A Schur complement for the Bose–Hubbard model on an octahedron

The bonds ⟨ij⟩ are 1–2, 1–3, 1–4, 1–5, 2–3, 2–4, 2–6, 3–5, 3–6, 4–5, 4–6, 5–6. N bosons have H = −Σ t(bᵢ†bⱼ + bⱼ†bᵢ) + Σ U nᵢ(nᵢ − 1)/2. Enclose the lowest eigenvalue E₀ for
  (a) N = 3; t = 1; U = 1
  (b) N = 3; t = 1; U = 4
  (c) N = 3; t = 3; U = −2

Bounds, including intermediate ones, are rounded outwards (lower ones down, upper ones up). Percentages come from the rounded numbers as printed.

(a) Use the symmetric wavefunction ψ of the N positions, labelled by the sites' occupations. A hop from a site with n bosons then carries a factor n. No off-diagonal element is positive, so by Perron–Frobenius some ground state is nonnegative and has every symmetry. Up to the site permutations (1 2 3 6 5 4), (1 6) and (1 2 6 5), the amplitudes (with their weights) are ψ₁ on 300000 (6), ψ₂ on 210000 (72), ψ₃ on 200001 (18), ψ₄ on 111000 (48), ψ₅ on 110010 (72). The weight w counts the configurations that share an amplitude, times N!/Π nᵢ!. H is symmetric for the squared norm Σ wψ², and ⟨H⟩ = Σ wψ(Hψ)/Σ wψ². On the amplitudes, H acts as
  (Hψ)₁ = 3ψ₁ − 12ψ₂
  (Hψ)₂ = −ψ₁ − 3ψ₂ − ψ₃ − 4ψ₄ − 2ψ₅
  (Hψ)₃ = −4ψ₂ + ψ₃ − 8ψ₅
  (Hψ)₄ = −6ψ₂ − 6ψ₅
  (Hψ)₅ = −2ψ₂ − 2ψ₃ − 4ψ₄ − 4ψ₅

Single out ψ₅, which has the lowest diagonal entry. Call its index a, and write Hₐₖ for the coefficient of ψₖ in (Hψ)ₐ. The block Q of the other amplitudes has no positive off-diagonal element. So for any positive vector u, it exceeds the diagonal matrix of the ratios dₖ = (Qu)ₖ/uₖ by a sum of squares. Eliminating those amplitudes then proves H ≥ E, if E is below every dₖ and Σₖ HₐₖHₖₐ/(dₖ − E) ≤ Hₐₐ − E. With u = (1, …, 1) the ratios are −9, −9, −3, −6, and E = −11.64 passes:
  4/(−9 + 11.64) + 16/(−3 + 11.64) + 24/(−6 + 11.64) ≤ 7.6224 ≤ −4 + 11.64 = 7.64.

For an upper bound, ψ = (5, 6, 6, 7, 7) has Hψ = (−57, −71, −74, −78, −80) and ⟨H⟩ = (−1710 − 30672 − 7992 − 26208 − 40320)/(150 + 2592 + 648 + 2352 + 3528) = −5939/515 ≤ −11.5320. Second-order perturbation theory, Hₐₐ − Σₖ HₐₖHₖₐ/(Hₖₖ − Hₐₐ), gives −4 − 4 − 16/5 − 6 = −17.2, provably too low.

Hence −11.64 ≤ E₀ ≤ −11.5320, a gap of 0.94% of the trial energy's depth below the best unsymmetrized configuration (at 0). Numerically (uncertified) E₀ ≈ −11.5409, so the lower bound has 92% of the slack.

(b) Now
  (Hψ)₁ = 12ψ₁ − 12ψ₂
  (Hψ)₂ = −ψ₁ − ψ₃ − 4ψ₄ − 2ψ₅
  (Hψ)₃ = −4ψ₂ + 4ψ₃ − 8ψ₅
  (Hψ)₄ = −6ψ₂ − 6ψ₅
  (Hψ)₅ = −2ψ₂ − 2ψ₃ − 4ψ₄ − 4ψ₅

Single out ψ₅. With u = (1, …, 1) the ratios are 0, −6, 0, −6, and E = −11.03 passes:
  4/(−6 + 11.03) + 16/(0 + 11.03) + 24/(−6 + 11.03) ≤ 7.0172 ≤ −4 + 11.03 = 7.03.

With u = (4, 7, 8, 10) the ratios are −9, −52/7, 1/2, −21/5, and E = −10.54 passes:
  4/(−52/7 + 10.54) + 16/(1/2 + 10.54) + 24/(−21/5 + 10.54) ≤ 6.5204 ≤ −4 + 10.54 = 6.54.

For an upper bound, ψ = (3, 6, 7, 9, 10) has Hψ = (−36, −66, −76, −96, −102) and ⟨H⟩ = (−648 − 28512 − 9576 − 41472 − 73440)/(54 + 2592 + 882 + 3888 + 7200) = −2134/203 ≤ −10.5123. Second-order perturbation theory gives −4 − 1 − 2 − 6 = −13, provably too low.

Hence −10.54 ≤ E₀ ≤ −10.5123, a gap of 0.26% of the trial energy's depth below the best unsymmetrized configuration (at 0). Numerically E₀ ≈ −10.5228, so the lower bound has 62% of the slack.

(c) Now
  (Hψ)₁ = −6ψ₁ − 36ψ₂
  (Hψ)₂ = −3ψ₁ − 14ψ₂ − 3ψ₃ − 12ψ₄ − 6ψ₅
  (Hψ)₃ = −12ψ₂ − 2ψ₃ − 24ψ₅
  (Hψ)₄ = −18ψ₂ − 18ψ₅
  (Hψ)₅ = −6ψ₂ − 6ψ₃ − 12ψ₄ − 12ψ₅

Single out ψ₂. With u = (1, …, 1) the ratios are −6, −26, −18, −30, and E = −37.1 passes:
  108/(−6 + 37.1) + 36/(−26 + 37.1) + 216/(−18 + 37.1) + 36/(−30 + 37.1) ≤ 23.0953 ≤ −14 + 37.1 = 23.1.

With u = (12, 10, 9, 9) the ratios are −6, −118/5, −18, −92/3, and E = −37.08 passes:
  108/(−6 + 37.08) + 36/(−118/5 + 37.08) + 216/(−18 + 37.08) + 36/(−92/3 + 37.08) ≤ 23.0796 ≤ −14 + 37.08 = 23.08.

For an upper bound, ψ = (10, 9, 8, 8, 8) has Hψ = (−384, −324, −316, −306, −294) and ⟨H⟩ = (−23040 − 209952 − 45504 − 117504 − 169344)/(600 + 5832 + 1152 + 3072 + 4608) = −1963/53 ≤ −37.0377. Second-order perturbation theory gives −14 − 27/2 − 3 − 108/7 − 18 ≈ −63.929, provably too low.

Hence −37.08 ≤ E₀ ≤ −37.0377, a gap of 0.14% of the trial energy's depth below the best unsymmetrized configuration (at −6). Numerically E₀ ≈ −37.0651, so the upper bound has 65% of the slack.